Delsarte–Yudin bounds for 60 particles on the sphere S² with the flat-topped repulsion exp(−(r/0.6)⁸)

N = 60 classical particles lie on the unit sphere in ℝ³, and r is the chord between two. The energy E sums exp(−(r/0.6)⁸) over all 1770 pairs, and E₀ is its minimum. Particles may coincide.

Bounds are rounded outwards (lower ones down, upper ones up). Gaps and the slack on the trial come from the printed bounds.

Write exp(−(r/0.6)⁸) as f(t), with t = x·y = 1 − r²/2. The zonal polynomials of S² are P₁ = t, P₂ = (3t² − 1)/2, P₃ = (5t³ − 3t)/2, P₄ = (35t⁴ − 30t² + 3)/8, P₅ = (63t⁵ − 70t³ + 15t)/8, … By the addition theorem, each structure factor S_k = 1 + (1/30) Σ_pairs P_k(t) is a sum of squares. For h = Σ c_k P_k,
E = 1800 c₀ − 30 h(1) + Σ_pairs (f − h) + 30 Σ_(k≥1) c_k S_k,
so E₀ ≥ 1800 c₀ − 30 h(1) if h ≤ f and c₁, c₂, … ≥ 0. Numerically f = 0.0816 + 0.223 P₁ + 0.307 P₂ + 0.314 P₃ + 0.249 P₄ + 0.137 P₅ + 0.0126 P₆ − 0.0877 P₇ − 0.140 P₈ − 0.139 P₉ + … The negative P₇ term rules out h = f.

Linear programs find h, and interval arithmetic proves h ≤ f. The dual optimum (uncertified) gives a particle w partners at each contact point t, and its first negative S_k shows the least degree worth trying next. Up to degree 4 nothing beats h = 0 noticeably.
degree | t (w) with w ≥ 0.01 | f(t) | lower bound | next S_k ≤ −0.002 (k ≤ 30) | seconds
5 | −0.779 (16.3), −0.02 (26.1), 0.741 (16.5) | <10⁻¹², <10⁻¹², 0.014 | 6.7 | S₆ = −17 | 0.1
7 | −0.878 (9.2), −0.417 (17.5), 0.205 (18.6), 0.741 (12.6), 1 (1.2) | <10⁻¹², <10⁻¹², <10⁻¹², 0.014, 1 | 40.76 | S₈ = −3.7 | 0.06
9 | −1 (1.5), −0.812 (9.7), −0.369 (16.3), 0.216 (17.7), 0.737 (12.6), 1 (1.3) | <10⁻¹², <10⁻¹², <10⁻¹², <10⁻¹², 0.01, 1 | 41.67 | S₁₁ = −8.0 | 0.07
12 | −1 (0.64), …, −0.219 (8.5), 0.23 (16.5), 0.737 (12.5), 1 (1.3) | <10⁻¹², …, <10⁻¹², <10⁻¹², 0.01, 1 | 41.93 | S₁₃ = −6.5 | 0.2
30 | −0.908 (6.2), …, 0.125 (10.3), 0.303 (8), 0.738 (12.4), 1 (1.3) | <10⁻¹², …, <10⁻¹², <10⁻¹², 0.011, 1 | 42.27 | – | 0.2

The best of 300 descents puts the particles on 24 sites, to within r = 0.02: 12 sites holding 3 and 12 sites holding 2. Between sites t runs from −0.961 to 0.732. Its S_k start 0.15, 0.13, 0.065, 0.22, 0.034, 0.19, 0.24, 4.9, 12. Its verified energy gives 42.27 ≤ E₀ ≤ 49.31. Relative to the upper bound, the gap is 86% at degree 5, 17% at 7, 15% at 9, 15% at 12 and 14% at 30.

A short certificate is exactly
h = 0.0389 + 0.119 P₁ + 0.18 P₂ + 0.209 P₃ + 0.194 P₄ + 0.147 P₅ + 0.082 P₆ + 0.03 P₇,
with h ≤ f proved on 23 subintervals. It has h(1) = 0.9999 against f(1) = 1, so E₀ ≥ 40.02. Its slack on the trial is 9.29. From unrounded values, the S_k supply 40.3% of that, including S₁ (5.8%), S₂ (7.6%), S₃ (4.4%), S₄ (13.5%), S₆ (5.1%) and S₇ (2.3%). The table shares out the rest, assigning the trial's pairs to the nearest local minimum of f − h.
t | P₁, P₂, P₃, P₄, P₅, P₆, P₇ | f | h | pairs | share of slack
−0.881 | −0.881, 0.664, −0.388, 0.1, 0.152, −0.329, 0.407 | <10⁻¹² | −0.0005 | 225 | 3.8%
−0.426 | −0.426, −0.228, 0.446, −0.161, −0.233, 0.316, −0.051 | <10⁻¹² | −0.0008 | 523 | 9.6%
0.21 | 0.21, −0.434, −0.292, 0.218, 0.316, −0.06, −0.294 | <10⁻¹² | −0.0002 | 597 | 23.9%
0.741 | 0.741, 0.324, −0.094, −0.365, −0.411, −0.255, 0.002 | 0.0138 | 0.0135 | 377 | 22.3%
1 | 1, 1, 1, 1, 1, 1, 1 | 1.0000 | 0.9999 | 48 | 0.1%

The same h gives E₀ ≥ 0.01945N² − 0.49995N for every N.
N | lower | trial's sites × occupancy | upper
58 | 36.43 | 10×3 + 14×2 | 45.24
59 | 38.2 | 13×3 + 9×2 + 2×1 | 49.3
60 | 40.02 | 12×3 + 12×2 | 49.31
61 | 41.8 | 15×3 + 7×2 + 2×1 | 53.3
62 | 43.7 | 1×4 + 14×3 + 7×2 + 2×1 | 56.4

Must particles come close? If all pairs have r ≥ r₀, h ≤ f is only needed there, and degree 30 gives E ≥ 42.86 for r₀ = 0.05, E ≥ 45.45 for r₀ = 0.1 and E ≥ 58.65 for r₀ = 0.2. The last exceeds the upper bound, so every ground state has a pair with r < 0.2.